The order of the low levels of BeHeH⁵⁺ (isosceles triangle with apex angle 90°, R = 1 bohr)

Two electrons move in the continuum around fixed nuclei: Be and He are each a distance R from H, at an angle of 90°, where R = 1. In atomic units Ĥ = h₁ + h₂ + 1/r₁₂, with h = −∇²/2 − 4/r_Be − 1/r_H − 2/r_He. Energies omit the nuclear repulsion, 2/1 + 4/1 + 8/1.4142 ≈ 11.657. The point group is Cs, with Be at (0.52, 0, 0), H at (−0.32, −0.55, 0) and He at (−0.87, 0.28, 0). Levels are numbered 1¹A′, 2¹A′, … in each sector. How much of their order can be proved?

Bounds are rounded outwards (lower ones down, upper ones up). Gaps come from the printed numbers.

The states of h below −1.21 are counted by the eigenvalues above 1 of its Birman–Schwinger kernel. Expanding that in 1950 Sturmians, with a bound on the rest, shows that eigenvalue number 30 is at most 0.969, so there are only 29: 19×a′ + 10×a″. Gaussian orbitals |i⟩ approximate those, and 7×a′ + 3×a″ more allow for correlation. Bounds on their residuals prove h ≥ Σ eᵢ|i⟩⟨i| − 1.21(1 − P), where P projects on all 39. These are the main ones used below, with their radius about the centre of charge, their mean inverse distance from each kind of centre (which shows where they sit) and their e:

orbital | √⟨r²⟩ | ⟨1/r_Be⟩ | ⟨1/r_H⟩ | ⟨1/r_He⟩ | e
1a′ | 0.649 | 3.96 | 1.04 | 0.73 | −10.452
2a′ | 0.964 | 1.02 | 1.33 | 1.91 | −6.015
3a′ | 1.11 | 1.06 | 1.36 | 0.95 | −4.464
1a″ | 1.17 | 1.09 | 0.88 | 0.74 | −4.113
4a′ | 1.6 | 1.09 | 0.69 | 0.57 | −3.561
5a′ | 1.3 | 1.06 | 0.81 | 1.15 | −3.433
6a′ | 1.6 | 0.77 | 0.86 | 0.77 | −2.813

Without repulsion a configuration has its bare energy, the sum of its e. A state with an electron outside P is only known to lie above −10.452 − 1.21 = −11.662, a ceiling on every bound from these orbitals. Bazley's projection restores part of the repulsion: by Cauchy–Schwarz, 1/r₁₂ is at least the operator that is (Q r₁₂ Q)⁻¹ on a set Q of configurations and 0 elsewhere, so that replacement lowers every level. Here Q holds all 1521 products, and the true Ĥ in the same space gives upper bounds (39 s). Each gap is relative to the level's distance below the one-electron ion at −10.450.

level | leading configuration (uncertified) | its bare energy | lower | upper | gap
1¹A′ | (1a′)² 97% | −10.452 − 10.452 = −20.904 | −18.789 | −18.577 | 2.6%
1³A′ | 1a′ 2a′ 99% | −10.452 − 6.015 = −16.467 | −15.642 | −15.628 | 0.27%
2¹A′ | 1a′ 2a′ 96% | −10.452 − 6.015 = −16.467 | −15.524 | −15.479 | 0.89%
2³A′ | 1a′ 3a′ 98% | −10.452 − 4.464 = −14.916 | −14.017 | −13.998 | 0.54%
3¹A′ | 1a′ 3a′ 95% | −10.452 − 4.464 = −14.916 | −13.928 | −13.886 | 1.2%
1³A″ | 1a′ 1a″ 97% | −10.452 − 4.113 = −14.565 | −13.653 | −13.634 | 0.60%
1¹A″ | 1a′ 1a″ 94% | −10.452 − 4.113 = −14.565 | −13.570 | −13.531 | 1.3%
3³A′ | 1a′ 4a′ 83% | −10.452 − 3.561 = −14.013 | −13.190 | −13.168 | 0.81%
4¹A′ | 1a′ 4a′ 83% | −10.452 − 3.561 = −14.013 | −13.101 | −13.041 | 2.3%
4³A′ | 1a′ 5a′ 82% | −10.452 − 3.433 = −13.885 | −13.070 | −13.038 | 1.2%
5¹A′ | 1a′ 5a′ 84% | −10.452 − 3.433 = −13.885 | −12.974 | −12.900 | 3.0%
5³A′ | 1a′ 6a′ 83% | −10.452 − 2.813 = −13.265 | −12.605 | −12.581 | 1.1%

The same calculation puts every other level at −12.574 or above, so exactly 6·1 + 6·3 = 24 states lie lower, counting each level's spin and spatial degeneracy. The proved order is 1¹A′ < 1³A′ < 2¹A′ < 2³A′ < 3¹A′ < 1³A″ < 1¹A″ < 3³A′ < {4¹A′, 4³A′} < 5¹A′ < 5³A′, with overlapping enclosures in braces.

Separate Temple–Lehmann bounds with correlated Gaussians narrow 1¹A′ to [−18.5913995, −18.5913720], 1³A′ to [−15.630728, −15.630478], 2¹A′ to [−15.48484, −15.48414] and 1³A″ to [−13.637807, −13.637062].

Where one configuration makes up at least half of both a triplet and a singlet of the same symmetry, the best of these enclosures test Hund's rule. The means are those of the pure configuration in each spin:

configuration | levels | ⟨r₁₂⟩ | ⟨1/r₁₂⟩ | singlet − triplet | lower level
1a′ 2a′ | 1³A′, 2¹A′ | 1.32, 1.26 | 0.858, 1.03 | [0.145638, 0.146588] | triplet
1a′ 3a′ | 2³A′, 3¹A′ | 1.24, 1.17 | 0.953, 1.11 | [0.070, 0.131] | triplet
1a′ 1a″ | 1³A″, 1¹A″ | 1.21, 1.14 | 0.980, 1.15 | [0.067062, 0.106807] | triplet
1a′ 4a′ | 3³A′, 4¹A′ | 1.34, 1.29 | 0.906, 1.09 | [0.067, 0.149] | triplet
1a′ 5a′ | 4³A′, 5¹A′ | 1.43, 1.39 | 0.854, 1.03 | [0.064, 0.170] | triplet